Euler–Rayleigh sums for a finite-range well in two dimensions

(a) A particle in two dimensions has H = p² − λv, with ħ = 1, v = r for r < 1 and v = 0 beyond. Enclose the coupling λ₁ above which it has a negative level with angular momentum ℓ = 1. Also bound the next such coupling λ₂ with the same symmetry.
(b) As in (a), with v = r² in place of r.
(c) As in (a), with v = r³ in place of r.

Bounds are rounded outwards (lower ones down, upper ones up). Gaps and percentages come from the rounded numbers as printed.

(a) Writing ψ = re^(iθ)f(r) makes f a radial function in 4 dimensions, with ∇²f = f″ + 3f′/r and weight r³. At zero energy f ∝ 1/r² outside, so f′(1) = −2f(1). The regular solution of −∇²f = λvf is Σ(−λ)ᵏfₖ, with f₀ = 1, and each rⁿ in vfₖ puts rⁿ⁺²/((n + 2)(n + 4)) into fₖ₊₁. With cₖ = fₖ(1) + fₖ′(1)/2, Σ(−λ)ᵏcₖ is entire of order ½ and equals Π(1 − λ/λⱼ). Newton's identities give sₖ = Σλⱼ⁻ᵏ, and sₖ^(−1/k) < λ₁ < sₖ₋₁/sₖ.

Order 1:
  f₁ = r³/15
  c₁ = 1/6
  s₁ = c₁ = 1/6
so λ₁ ≥ 6.

Order 2:
  f₂ = r⁶/720
  c₂ = 1/180
  s₂ = c₁s₁ − 2c₂ = 1/36 − 1/90 = 1/60
so λ₁ ≥ 7.745 and λ₁ ≤ 10.

Order 3:
  f₃ = r⁹/71280
  c₃ = 1/12960
  s₃ = c₁s₂ − c₂s₁ + 3c₃ = 1/360 − 1/1080 + 1/4320 = 1/480
so λ₁ ≥ 7.8297 and λ₁ ≤ 8.

Order 4:
  f₄ = r¹²/11975040
  c₄ = 1/1710720
  s₄ = c₁s₃ − c₂s₂ + c₃s₁ − 4c₄ = 1/2880 − 1/10800 + 1/77760 − 1/427680 = 7/26400
so λ₁ ≥ 7.83657 and λ₁ ≤ 7.85715.

Order 5:
  f₅ = r¹⁵/3053635200
  c₅ = 1/359251200
  s₅ = c₁s₄ − c₂s₃ + c₃s₂ − c₄s₁ + 5c₅ = 7/158400 − 1/86400 + 1/777600 − 1/10264320 + 1/71850240 = 1/29568
so λ₁ ≥ 7.837262 and λ₁ ≤ 7.84.

So 7.837262 ≤ λ₁ ≤ 7.840000, a gap of 0.035% of λ₁ itself. Numerically (uncertified) λ₁ ≈ 7.8373474. On the same scale the lower bounds 6.000000, 7.745000, 7.829700, 7.836570 and 7.837262 miss it by 23%, 1.2%, 0.098%, 0.0099% and 0.0011%, and the upper bounds 10.000000, 8.000000, 7.857150 and 7.840000 by 28%, 2.1%, 0.25% and 0.034%.

Removing the first term from s₂, which works best, gives λ₂ ≥ (1/60 − 1/7.84²)^(−1/2) ≥ 50.1, against about 56.0 (uncertified).

(b) Order 1:
  f₁ = r⁴/24
  c₁ = 1/8
  s₁ = c₁ = 1/8
so λ₁ ≥ 8.

Order 2:
  f₂ = r⁸/1920
  c₂ = 1/384
  s₂ = c₁s₁ − 2c₂ = 1/64 − 1/192 = 1/96
so λ₁ ≥ 9.797 and λ₁ ≤ 12.

Order 3:
  f₃ = r¹²/322560
  c₃ = 1/46080
  s₃ = c₁s₂ − c₂s₁ + 3c₃ = 1/768 − 1/3072 + 1/15360 = 1/960
so λ₁ ≥ 9.8648 and λ₁ ≤ 10.

Order 4:
  f₄ = r¹⁶/92897280
  c₄ = 1/10321920
  s₄ = c₁s₃ − c₂s₂ + c₃s₁ − 4c₄ = 1/7680 − 1/36864 + 1/368640 − 1/2580480 = 17/161280
so λ₁ ≥ 9.86922 and λ₁ ≤ 9.88236.

So 9.86922 ≤ λ₁ ≤ 9.88236, a gap of 0.13% of λ₁ itself. Numerically (uncertified) λ₁ ≈ 9.869604. On the same scale the lower bounds 8.00000, 9.79700, 9.86480 and 9.86922 miss it by 19%, 0.74%, 0.049% and 0.0039%, and the upper bounds 12.00000, 10.00000 and 9.88236 by 22%, 1.3% and 0.13%.

Removing the first term from s₂, which works best, gives λ₂ ≥ (1/96 − 1/9.88236²)^(−1/2) ≥ 75.1, against about 88.8 (uncertified).

(c) Order 1:
  f₁ = r⁵/35
  c₁ = 1/10
  s₁ = c₁ = 1/10
so λ₁ ≥ 10.

Order 2:
  f₂ = r¹⁰/4200
  c₂ = 1/700
  s₂ = c₁s₁ − 2c₂ = 1/100 − 1/350 = 1/140
so λ₁ ≥ 11.832 and λ₁ ≤ 14.

Order 3:
  f₃ = r¹⁵/1071000
  c₃ = 1/126000
  s₃ = c₁s₂ − c₂s₁ + 3c₃ = 1/1400 − 1/7000 + 1/42000 = 1/1680
so λ₁ ≥ 11.8878 and λ₁ ≤ 12.

Order 4:
  f₄ = r²⁰/471240000
  c₄ = 1/42840000
  s₄ = c₁s₃ − c₂s₂ + c₃s₁ − 4c₄ = 1/16800 − 1/98000 + 1/1260000 − 1/10710000 = 1/19992
so λ₁ ≥ 11.89088 and λ₁ ≤ 11.9.

So 11.89088 ≤ λ₁ ≤ 11.90000, a gap of 0.077% of λ₁ itself. Numerically (uncertified) λ₁ ≈ 11.891100. On the same scale the lower bounds 10.00000, 11.83200, 11.88780 and 11.89088 miss it by 16%, 0.50%, 0.028% and 0.0019%, and the upper bounds 14.00000, 12.00000 and 11.90000 by 18%, 0.92% and 0.075%.

Removing the first term from s₂, which works best, gives λ₂ ≥ (1/140 − 1/11.9²)^(−1/2) ≥ 110.9, against about 129.0 (uncertified).